Classical spins with compass and off-diagonal terms on the square-octagon lattice, with J₁, K₁, J₂ and Γ₂

The infinite square-octagon lattice consists of the integer points (x, y) with exactly one coordinate divisible by 3, with metric R² = x² + y². Each site has a classical unit vector S in three dimensions, and each pair of class 1 has the energy J₁ S·S′ + K₁(n·S)(n·S′) and each pair of class 2 has the energy J₂ S·S′ − Γ₂ n_αn_β(S_αS′_β + S_βS′_α). For the separation (x, y) from S to S′, n is the shortest integer vector along (x, y, 0), and α, β are the axes on which n is not zero.

class | R² | example | pairs per site
1 | 1 | (1,0) to (2,0) | 1/2
2 | 2 | (1,0) to (0,1) | 1

Bound the ground-state energy per site, E₀, for (J₁, K₁, J₂, Γ₂) = (1, −1, 1, 3), (−5, −2, 2, −2), (−3, 6, 2, 1) and (3, 4, −3, −2).

Decimal bounds are rounded outwards (lower ones down, upper ones up). Gaps come from the printed bounds.

The Luttinger–Tisza method relaxes |S| = 1 on every site to ⟨|S|²⟩ = 1 on average. The energy is then a quadratic form in Fourier modes, so E₀ ≥ min λ(k), where λ is the lowest eigenvalue of Λ = ½ Σ M e^(ik·r), summed over the separations r from one sublattice to another, with M the matrix of a bond S·MS′. Here k·r = ux + vy, and the sublattices are those of (0,1), (1,0), (0,2) and (2,0). The nonzero upper entries are
Λ(1x,2x) = Λ(1y,2y) = Λ(1z,2z) = (1/2)J₂ e^(i(u−v))
Λ(1x,2y) = Λ(1y,2x) = (1/2)Γ₂ e^(i(u−v))
Λ(1x,3x) = Λ(1z,3z) = (1/2)J₁ e^(iv)
Λ(1x,4x) = Λ(1y,4y) = Λ(1z,4z) = Λ(2x,3x) = Λ(2y,3y) = Λ(2z,3z) = (1/2)J₂ e^(i(−u−v))
Λ(1x,4y) = Λ(1y,4x) = Λ(2x,3y) = Λ(2y,3x) = −(1/2)Γ₂ e^(i(−u−v))
Λ(1y,3y) = (1/2)J₁ e^(iv) + (1/2)K₁ e^(iv)
Λ(2x,4x) = (1/2)J₁ e^(iu) + (1/2)K₁ e^(iu)
Λ(2y,4y) = Λ(2z,4z) = (1/2)J₁ e^(iu)
Λ(3x,4x) = Λ(3y,4y) = Λ(3z,4z) = (1/2)J₂ e^(i(−u+v))
Λ(3x,4y) = Λ(3y,4x) = (1/2)Γ₂ e^(i(−u+v))

Symmetric points of the zone, with some exact eigenvalues, are:
k₁ = (0°, 0°): (−J₁ − K₁ − 2Γ₂)/2, (−J₁ − 2Γ₂)/2, (J₁ − 2J₂)/2, −J₁/2 (×2), (2Γ₂ − J₁ − K₁)/2, (2Γ₂ − J₁)/2, (J₁ + 2J₂)/2, and four more
k₂ = (60°, 0°): −J₁/2, J₁/2, and ten more
k₃ = (60°, 60°): (−J₁ − 2J₂)/2, (J₁ − 2Γ₂)/2, (J₁ + K₁ − 2Γ₂)/2, J₁/2 (×2), (2J₂ − J₁)/2, (J₁ + 2Γ₂)/2, (J₁ + K₁ + 2Γ₂)/2, and four more

For (1, −1, 1, 3), the largest singular value of M is 1 in class 1 and 4 in class 2, so term by term E₀ ≥ −(1/2)·1 − 4 = −9/2.
In floating point, λ = −7/2, −3.0414, −3 at the symmetric points. The least found is −7/2, at k₁. A grid of N steps along each reciprocal period misses at most B(2π/N)²/8, where B sums bounds on Λ's second derivatives in those phases. With B = 1, the grids N = 8, 64, 8192 (refined only where needed, in interval arithmetic) each have the least λ = −7/2, and so prove E₀ ≥ −3.578, −3.5013, −3.5001, in 0.3 s.
Coplanar spins with periods (3,0), (0,3), pointing along [0,−1,0] at (1,0); [1,0,0] at (0,1); [0,1,0] at (2,0); [−1,0,0] at (0,2), have energies per site, coupling by coupling, of (−1/2, 0, 0, −3) and E = −7/2. So −3.5001 ≤ E₀ ≤ −7/2. Relative to the size of the upper bound, the gaps were 29% (terms) and 0.0029% (Luttinger–Tisza, all from the grid and rounding).

For (−5, −2, 2, −2), the largest singular value of M is 7 in class 1 and 4 in class 2, so term by term E₀ ≥ −(1/2)·7 − 4 = −15/2.
Here λ = −5.0616, −4.1056, −11/2 at the symmetric points. The least found is −11/2, at k₃. With B = 5/3, the grids N = 8, 64, 8192 each have the least λ = −11/2, and so prove E₀ ≥ −5.63, −5.5021, −5.5001, in 0.1 s.
Coplanar spins with periods (3,3), (3,−3), pointing along [−1,0,0] at (1,0), (2,0); [0,−1,0] at (0,1), (0,2); [0,1,0] at (0,−1), (3,1); [1,0,0] at (−1,0), (4,0), have energies (−5/2, −1, 0, −2) and E = −11/2. So −5.5001 ≤ E₀ ≤ −11/2. The gaps were 36% (terms) and 0.0018% (Luttinger–Tisza, all from the grid and rounding).

For (−3, 6, 2, 1), the largest singular value of M is 3 in class 1 and 3 in class 2, so term by term E₀ ≥ −(1/2)·3 − 3 = −9/2.
Here λ = −7/2, −7/2, −5/2 at the symmetric points. The least found is −7/2, at k₁ and k₂. With B = 1, the grids N = 8, 64, 8192 each have the least λ = −7/2, and so prove E₀ ≥ −3.578, −3.5013, −3.5001, in 0.3 s.
Collinear spins with periods (3,0), (0,3), pointing along [0,0,−1] at (1,0), (2,0); [0,0,1] at (0,1), (0,2), have energies (−3/2, 0, −2, 0) and E = −7/2. So −3.5001 ≤ E₀ ≤ −7/2. The gaps were 29% (terms) and 0.0029% (Luttinger–Tisza, all from the grid and rounding).

For (3, 4, −3, −2), the largest singular value of M is 7 in class 1 and 5 in class 2, so term by term E₀ ≥ −(1/2)·7 − 5 = −17/2.
Here λ = −11/2, −4.9051, −5.6623 at the symmetric points. The least found is −5.6623, at k₃. With B = 17/9, the grids N = 8, 64, 8192 each have the least λ = −5.66228, and so prove E₀ ≥ −5.81, −5.6646, −5.6623, in 0.1 s.
Coplanar spins, optimized in the 8-site cell with periods (3,3), (3,−3) (directions not listed), have energies (−3/2, −1.31628, −2.84599, 0) and E ≤ −5.6622. So −5.6623 ≤ E₀ ≤ −5.6622. The gaps were 50% (terms) and 0.0018% (Luttinger–Tisza, all from the grid and rounding).